Pairing of 15 active spin-½ atoms in shells of a circular trap: quasi-spin bounds

Above six frozen levels, the model keeps four levels at ε = 0, 1, 2, 3 (in model units), with room for 7, 8, 9, 10 time-reversed pairs. Of the 15 spin-½ atoms, one in level 1 stays unpaired (seniority 1), and its fixed energy 0 is left out. With p_j pairs in level j, and S₊ = Σ S_j₊ creating a pair in any state,
H = 2 p₂ + 4 p₃ + 6 p₄ − G S₊S₋, G = 0.15.
Bound the lowest energy E in this sector.

Bounds are rounded outwards (lower ones down, upper ones up), and the terms that go into them to the safe side. Gaps come from the printed numbers, unless stated otherwise.

Blocking leaves Ω = 6, 8, 9, 10 places for 7 pairs. The levels are quasi-spins 3, 4, 9/2, 5, with S_j₊S_j₋ = p_j(Ω_j − p_j + 1). The Fermi sea p = (6, 1, 0, 0) gives E ≤ 2 − 0.15·(6·1 + 1·8) = −0.1. The total quasi-spin is ≤ 33/2, so its Casimir gives S₊S₋ ≤ 7·27 = 189 and E ≥ 2 − 0.15·189 = −26.35. The state φ that attains 189 fills each level to 7/33, and has energy (7/33)·112 − 28.35 ≤ −4.59.

Cooper pairs as bosons. Since p_j ≥ S_j₊S_j₋/Ω_j, Cauchy–Schwarz shows that each pair has at least the energy z, for any z < 0 with G Σ Ω_j/(2ε_j − z) ≤ 1. At z = −2.543 that sum is 0.15·(6/2.543 + 8/4.543 + 9/6.543 + 10/8.543) < 1, so E ≥ 7·(−2.543) ≥ −17.81.

Cauchy–Schwarz. With weights w = 0.26, 0.28, 0.23, 0.23 of sum 1, S₊S₋ ≤ Σ S_j₊S_j₋/w_j, so H ≥ Σ f_j(p_j) with convex f_j:
f₁ = −(0.15/0.26) p(7 − p), increments −3.46, −2.31, −1.15, 0, 1.15, 2.31
f₂ = 2 p − (0.15/0.28) p(9 − p), increments −2.29, −1.21, −0.14, 0.93, 2.00, 3.07, 4.14, 5.21
f₃ = 4 p − (0.15/0.23) p(10 − p), increments −1.87, −0.57, 0.74, 2.04, …, 8.57
f₄ = 6 p − (0.15/0.23) p(11 − p), increments −0.52, 0.78, 2.09, 3.39, …, 11.22
The 7 smallest increments end at −0.57 (next: −0.52) and give p = (3, 2, 2, 0), so E ≥ −6.924 − 3.5 − 2.435 + 0 ≥ −12.86.

Two-level pieces. Write H as a sum of three pieces, each with one step of the spectrum and a share of G, so that E is at least the sum of their minima. With q pairs above level k, a piece is tridiagonal in q, for two quasi-spins that Perron–Frobenius makes maximal.
k | piece | quasi-spins | q | lowest ≥
1 | 2 q − 0.0645 S₊S₋ | 3, 27/2 | 1 to 7 | −2.886
2 | 2 q − 0.06 S₊S₋ | 7, 19/2 | 0 to 7 | −6.078
3 | 2 q − 0.0255 S₊S₋ | 23/2, 5 | 0 to 7 | −3.404
Piece 1 has diagonal (−0.1285, 0.001, 0.3885, 1.034, 1.9375, 3.099, 4.5185) and off-diagonal −0.0645·(√312, √750, √1152, √1380, √1320, √882). Shifted by 2.886, its pivots are 2.76, 2.42, 1.98, 1.50, 1.00, 0.519, 0.33 > 0.
Piece 2 has diagonal (−3.36, −2.38, −1.16, 0.3, 2, 3.94, 6.12, 8.54) and off-diagonal −0.06·(√1064, √1944, √2550, √2816, √2700, √2184, √1274). Shifted by 6.078, its pivots are 2.72, 2.29, 1.86, 1.44, 1.05, 0.790, 2.24, 13 > 0.
Piece 3 has diagonal (−3.0345, −1.009, 1.1185, 3.348, 5.6795, 8.113, 10.6485, 13.286) and off-diagonal −0.0255·(√1190, √1944, √2280, √2240, √1890, √1320, √644). Shifted by 3.404, its pivots are 0.370, 0.301, 0.320, 2.13, 8.40, 11.4, 14.0, 17 > 0.
Summing all three, E ≥ −12.37.

Barta. No off-diagonal element of H is positive, so E is at least the least local energy Hψ/ψ of any ψ > 0. With the amplitude Π x_j^p_j on each placement of the 7 pairs, Hψ/ψ = Σ 2ε_j p_j − G[7 + (Σ p_j/x_j)(Σ (Ω_j − p_j) x_j)]. For x = 1, 0.568, 0.394, 0.301, the five lowest of the 119 fillings p and the highest are
(0, 0, 0, 7): 42 − 0.15·(7 + 23.256·14.993) ≥ −11.36
(0, 7, 0, 0): 14 − 0.15·(7 + 12.324·13.124) ≥ −11.32
(6, 1, 0, 0): 2 − 0.15·(7 + 7.761·10.532) ≥ −11.32
(0, 0, 1, 6): 40 − 0.15·(7 + 22.472·14.9) ≥ −11.28
(0, 0, 7, 0): 28 − 0.15·(7 + 17.767·14.342) ≥ −11.28
(3, 0, 0, 4): 24 − 0.15·(7 + 16.2891·12.896) ≥ −8.56
So E ≥ −11.36.

The projected BCS state (S₁₊ + 0.59 S₂₊ + 0.39 S₃₊ + 0.28 S₄₊)⁷|blocked⟩/7! has a squared norm of about 963, the t⁷ coefficient of (1 + t)⁶ (1 + 0.3481 t)⁸ (1 + 0.1521 t)⁹ (1 + 0.0784 t)¹⁰. It has ⟨p⟩ ≈ 3.08, 2.06, 1.16, 0.700 and, from unrounded values, Σ 2ε_j⟨p_j⟩ ≤ 12.9568 and ⟨S₊S₋⟩ ≥ 153.64679, so E ≤ 12.9568 − 0.15·153.64679 ≤ −10.0902. Barta's least and greatest local energies Hψ/ψ for a converged ψ > 0 (119 components, 40 ms) give −10.0968 ≤ E ≤ −10.0967, with ⟨p⟩ ≈ 3.09, 2.06, 1.14, 0.706. That upper bound is a gain of 9.9967 on the sea, of which this projected state misses 0.065%.

The column G = 0.15 gives the gap from each lower bound above to −10.0967, as a share of that gain. The other two use their own gains, and retuned, unrounded bounds.
method | G = 0.0375 | G = 0.15 | G = 0.6 | time
Casimir | 2562% | 163% | 24% | <1 ms
bosons | 18% | 77% | 14% | 60 ms
Cauchy–Schwarz | 219% | 28% | 13% | 40 ms
two-level pieces | 372% | 23% | 0.85% | 20 ms
Barta | 227% | 13% | 0.38% | 50 ms